Weighted cluster bounds for the ionic Hubbard model on the chain at n = 1

Spin-½ electrons move on an infinite one-dimensional lattice with sites A and B in each cell. Each cell's bonds, with the far end's cell offset in brackets, are A–B, B–A(1). Each site has two bonds.

  H = −Σ_bonds t T_ij + Σ_sites [(U/2) q_i² + ε q_i],

with T_ij = Σ_σ (c†_iσ c_jσ + h.c.) and q_i = n_i − 1. Here t = 1 and U = 5; ε = 1 on A; ε = −1 on B. There is n = 1 electron per site, and e is the ground-state energy per site. How well do clusters of 2 to 8 sites, and stars, bound e from below?

Bounds are rounded outwards (lower ones down, upper ones up), and levels are rounded down unless marked “about”. Unless stated otherwise, gaps and percentages come from the printed numbers.

Single bonds. Sharing each site's terms equally among its bonds writes H as a sum of two-site operators h.
  2 per cell (1 = A, 2 = B): h = −T_12 + 1.25(q_1² + q_2²) + 0.5 q_1 − 0.5 q_2. Its covalent and two ionic singlets form [[0, −√2, −√2], [−√2, 3.5, 0], [−√2, 0, 1.5]]. With N = 0 to 4 electrons the lowest levels are 2.5, 1.25 − 0.5√5 ≥ 0.1319, −1.1754, 1.25 − 0.5√5 ≥ 0.1319 and 2.5.
A bond holds N = 2 on average, and that level lies on the levels' lower convex hull, so e ≥ −1.1754.

Stars. Give each site its own terms and half of each of its bonds. Its neighbours then enter through a single orbital 2, with hopping ½√(Σt²).
  A: Σt² = 2 × 1², so h = −√0.5 T_12 + 2.5 q_1² + q_1, with lowest levels 1.5, 0.75 − 0.25√17 ≥ −0.2808, −0.6942, 1.75 − 0.25√57 ≥ −0.1375 and 3.5 for N = 0 to 4.
  B: Σt² = 2 × 1², so h = −√0.5 T_12 + 2.5 q_1² − q_1, with lowest levels 3.5, 1.75 − 0.25√57 ≥ −0.1375, −0.6942, 0.75 − 0.25√17 ≥ −0.2808 and 1.5 for N = 0 to 4.
So e ≥ [−0.6942 − 0.6942]/2 = −0.6942.

Upper bounds come from trial states. Uncorrelated sites, filled at random so as to minimize just the on-site terms, have energy 0. A Hartree–Fock state (local spins up to 0.40, hardly any net spin) gives e ≤ −0.4278. Matrix-product states of bond dimension 16, 40 and 100 give e ≤ −0.5338, −0.5353 and −0.5354. A gap is the distance from a lower bound to −0.5354, relative to the energy 0.5354 gained over the uncorrelated sites.

Anderson's clusters. Averaging a ground state over the lattice's symmetries keeps its energy and gives equivalent terms equal means. So if a cluster operator h has the same total coefficient, for each type of term, as one cell of H − μ Σ q_i, then 2e = ⟨h⟩, which is at least the lowest level λ of h over all sectors of particle number and Sᶻ. Each bound has its own best μ, and a cluster's means refer to a mixture of the lowest states of h with the right density. The table gives the lower bound on e when each total is shared equally, and when the shares are optimized. Sites are named by position, so B1 is site B of cell 1.
row | sites | bonds | largest sector | equal weights | optimized | gap | seconds
(a) | A0 B0 A1 | 2 | 9 | −0.6861 | −0.6861 | 28% | <0.1
(b) | A0 B0 A1 B1 | 3 | 36 | −0.7374 | −0.6355 | 19% | 0.1
(c) | A0 B0 A1 B1 A2 | 4 | 100 | −0.6294 | −0.5783 | 8.0% | 0.1
(d) | A0 B0 A1 B1 A2 B2 | 5 | 400 | −0.6550 | −0.5709 | 6.6% | 0.5
(e) | A0 B0 A1 B1 A2 B2 A3 | 6 | 1225 | −0.6044 | −0.5545 | 3.6% | 0.9
(f) | A0 B0 A1 B1 A2 B2 A3 B3 | 7 | 4900 | −0.6203 | −0.5523 | 3.2% | 29
With equal weights (b), (d) and (f) each lose to some smaller cluster. Optimized, (c) with 5 sites beats every equal-weight row.

Number the sites as listed, from 1. Row (b) has bonds 12 23 34. Its optimized weights, at μ = 0, round to
  h = −0.5 T_12 − T_23 − 0.5 T_34 + 0.2 q_1² + 2.3 q_3² + 2.28 q_2² + 0.22 q_4² + 0.07 q_1 + 0.93 q_3 − 0.93 q_2 − 0.07 q_4.
With 0, 1, 2, … electrons the lowest levels are about 5.00, 1.28, −0.67, −1.04, −1.271, −1.03, −0.67, 1.27, 5.00. The proved minimum gives e ≥ −1.2711/2 ≥ −0.6356. A separate certificate, not shown, has less rounded coefficients, and its own minimum over all particle numbers gives −0.6355.

Row (c) has bonds 12 23 34 45. Its optimized weights, at μ = −0.14, round to
  h = −0.58(T_12 + T_45)/2 − 1.42(T_23 + T_34)/2 + 0.22(q_1² + q_5²)/2 + 2.28 q_3² + 2.5(q_2² + q_4²)/2 + 0.18(q_1 + q_5)/2 + 0.96 q_3 − 0.86(q_2 + q_4)/2.
The levels are about 4.72, 2.18, 0.17, −0.92, −1.158, −1.156, −0.98, −0.64, 0.08, 1.67, 5.28. The proved minimum gives e ≥ −1.1582/2 = −0.5791. A separate certificate with less rounded coefficients gives −0.5783.

Row (d) has bonds 12 23 34 45 56. Its optimized weights, at μ = −0.03, round to
  h = −0.17 T_12 − 0.5 T_23 − 0.67 T_34 − 0.5 T_45 − 0.16 T_56 + 0.04 q_1² + 1.63 q_3² + 0.83 q_5² + 0.84 q_2² + 1.63 q_4² + 0.03 q_6² + 0.02 q_1 + 0.66 q_3 + 0.35 q_5 − 0.33 q_2 − 0.64 q_4.
The levels are about 4.94, 2.26, 0.55, −0.45, −1.04, −1.094, −1.142, −1.08, −1.00, −0.38, 0.64, 2.36, 5.06. The proved minimum gives e ≥ −1.1417/2 ≥ −0.5709.

Row (e) has bonds 12 23 34 45 56 67. In its certificate, at μ = −0.05, h is the sum over rows of the coefficient times the average of the operators.
operators | equal share | mean at equal shares (uncertified) | optimized coefficient, rounded
T_ij, total −2:
  T_12, T_67 | 1/3 | 1.23 | −0.25
  T_23, T_56 | 1/3 | 0.82 | −0.71
  T_34, T_45 | 1/3 | 1.00 | −1.04
q_i² on A, total 2.5:
  q_1², q_7² | 1/2 | 0.17 | 0.03
  q_3², q_5² | 1/2 | 0.22 | 2.47
q_i² on B, total 2.5:
  q_2², q_6² | 2/3 | 0.22 | 1.16
  q_4² | 1/3 | 0.22 | 1.34
q_i on A, total 1.05:
  q_1, q_7 | 1/2 | −0.10 | 0.04
  q_3, q_5 | 1/2 | −0.12 | 1.01
q_i on B, total −0.95:
  q_2, q_6 | 2/3 | 0.11 | −0.44
  q_4 | 1/3 | 0.11 | −0.51
The levels are about 4.90, 2.67, 1.26, 0.25, −0.54, −1.04, −1.111, −1.109, −1.070, −0.98, −0.68, −0.08, 0.97, 2.90, 5.10. The proved minimum gives e ≥ −1.1112/2 = −0.5556. A separate certificate with less rounded coefficients gives −0.5545. Equal weights let ⟨T_12⟩ exceed ⟨T_23⟩ by 0.41, and the optimum brings both to about 0.96.

Reweighting (e) gains 0.0499, or 72% of its gap at equal weights. By the unrounded bounds of separate runs, reweighting only T_ij gives 20% of that gain, only q_i² gives 7% and only q_i gives 1%. Reweighting all but T_ij gives 9%, all but q_i² gives 23% and all but q_i gives 67%.

The gap 0.0191 of (e) splits among the terms of H by the difference of their uncertified means:
term | coefficient per site | mean in the bound | in the best trial state | part of the gap
T_ij | −1 | 0.95710 | 0.91093 | 0.04617
q_i² on A | 1.25 | 0.20495 | 0.19226 | −0.01586
q_i² on B | 1.25 | 0.20899 | 0.19226 | −0.02091
q_i on A | 0.5 | −0.11478 | −0.10514 | 0.00482
q_i on B | −0.5 | 0.11478 | 0.10514 | 0.00482
These approximate parts add up to 0.01904.

Result: −0.5523 ≤ e ≤ −0.5354, a gap of 3.2%. The lower bound comes from row (f), by a separate certificate that is not shown. The best mean-field energy found, −0.4278, is too high by 0.1076 to 0.1245.